The magnetization curve of a spin-(½, ½, 1) Heisenberg strip with three sites, two triangles and two pentagons per cell

Each cell n ∈ ℤ has spins aₙ, bₙ and cₙ of lengths ½, ½ and 1 (ħ = 1), and

H = H₀ − h Sᶻ_total, with H₀ = Σₙ [aₙ·bₙ + aₙ·cₙ + aₙ·bₙ₊₁ + bₙ·cₙ + bₙ·bₙ₊₁ + cₙ·aₙ₊₂].

Bound M, the ground state's Sᶻ per cell, for h ≥ 0.

Bounds on energies, M and h are rounded outwards (lower ones down, upper ones up). Widths come from the printed bounds.

Let e(h) be the ground-state energy per cell. At h = 2.8, the translates of

K = a₂·b₂ + a₂·c₂ + a₂·b₃ + b₂·c₂ + b₂·b₃ + c₁·a₃ − 1.5 aᶻ₂ − 1.3 aᶻ₃ − 1.75 bᶻ₂ − 1.05 bᶻ₃ − 1.5 cᶻ₁ − 1.3 cᶻ₂

add up to H. The lowest sectors of K begin at −3.625 for total Sᶻ = 0 (36 states), −4.5911 for 1 (30), −4.586 for 2 (17) and −4.447 for 3 (6). So e(2.8) ≥ −4.592.

Below, L ≤ e comes in the same way from clusters of up to ten spins, with optimized weights. These are separate certificates, which are not printed, and L(2.8) = −4.258 improves on the bound from K. A matrix-product state with ⟨H₀⟩ ≤ ε and magnetization m (both rounded safely) gives e ≤ U = ε − hm, rounded up. Reversing all spins shows that M ≥ 0 for h > 0. A ground state at h is a trial state at h′, so (h′ − h)M ≤ U(h) − L(h′), and the best h′ on each side gives the last column. A cluster certificate proves M = 2 for h > 4.360.

h | ε | m | U | L | proved M
0 | −2.4365 | 0 | −2.4365 | −2.596 | within ±0.45
0.4 | −2.3938 | 0.2049 | −2.4757 | −2.647 | 0 to 0.64
0.8 | −2.2718 | 0.4103 | −2.6 | −2.789 | 0.005 to 0.78
1.2 | −2.1149 | 0.5688 | −2.7974 | −2.991 | 0.18 to 0.90
1.6 | −1.9266 | 0.7034 | −3.052 | −3.24 | 0.33 to 1.01
2 | −1.6807 | 0.8399 | −3.3605 | −3.536 | 0.47 to 1.13
2.4 | −1.3362 | 0.9957 | −3.7258 | −3.871 | 0.61 to 1.24
2.8 | −1.082 | 1.0899 | −4.1337 | −4.258 | 0.74 to 1.39
3.2 | −0.4972 | 1.2847 | −4.6082 | −4.71 | 0.92 to 1.56
3.6 | 0.2434 | 1.5022 | −5.1645 | −5.244 | 1.13 to 1.72
4 | 1.086 | 1.7241 | −5.8104 | −5.852 | 1.41 to 1.85
4.4 | 2.25 | 2 | −6.55 | −6.55 | 2

The trial magnetization rises at every step of this grid until it saturates.

At h = 2, the rows 0.8 and 2.8 give (−2.789 + 3.3605)/1.2 ≤ M ≤ (−3.3605 + 4.258)/0.8. That interval depends on the cluster (a run of sites in the order a₁, b₁, c₁, a₂, …) as follows. The row c₁…b₃ beats the −4.592 of K on the same cluster, because K has simple weights in place of the optimal ones.

best of up to three clusters of each length, by the sum of both L | L(0.8) | L(2.8) | M(2) | width, as a part of saturation | time
c₁…b₃ | −3.349 | −4.566 | 0.009 to 1.51 | 75% | 0.2 s
a₁…a₃ | −3.074 | −4.34 | 0.23 to 1.23 | 50% | 0.5 s
a₁…b₃ | −2.956 | −4.302 | 0.33 to 1.18 | 43% | 0.8 s
c₁…b₄ | −2.8 | −4.302 | 0.46 to 1.18 | 36% | 2 s
first table (up to 10 spins) | −2.789 | −4.258 | 0.47 to 1.13 | 33% | 4 s

The rounded table can't prove an exactly flat plateau, but it limits how wide one can be. A state of magnetization M has ⟨H₀⟩ ≥ L + hM for every row of the first table. To be a ground state it must lie at or below every trial energy, which is possible only between the fields listed here for chosen values of M.

M | ⟨H₀⟩ ≥ | lowest h | highest h
0 | −2.596 | 0 | (−2.2718 + 2.596)/0.4103 ≤ 0.80
1 | −1.458 | (−1.458 + 1.9266)/(1 − 0.7034) ≥ 1.57 | (−0.4972 + 1.458)/(1.2847 − 1) ≤ 3.38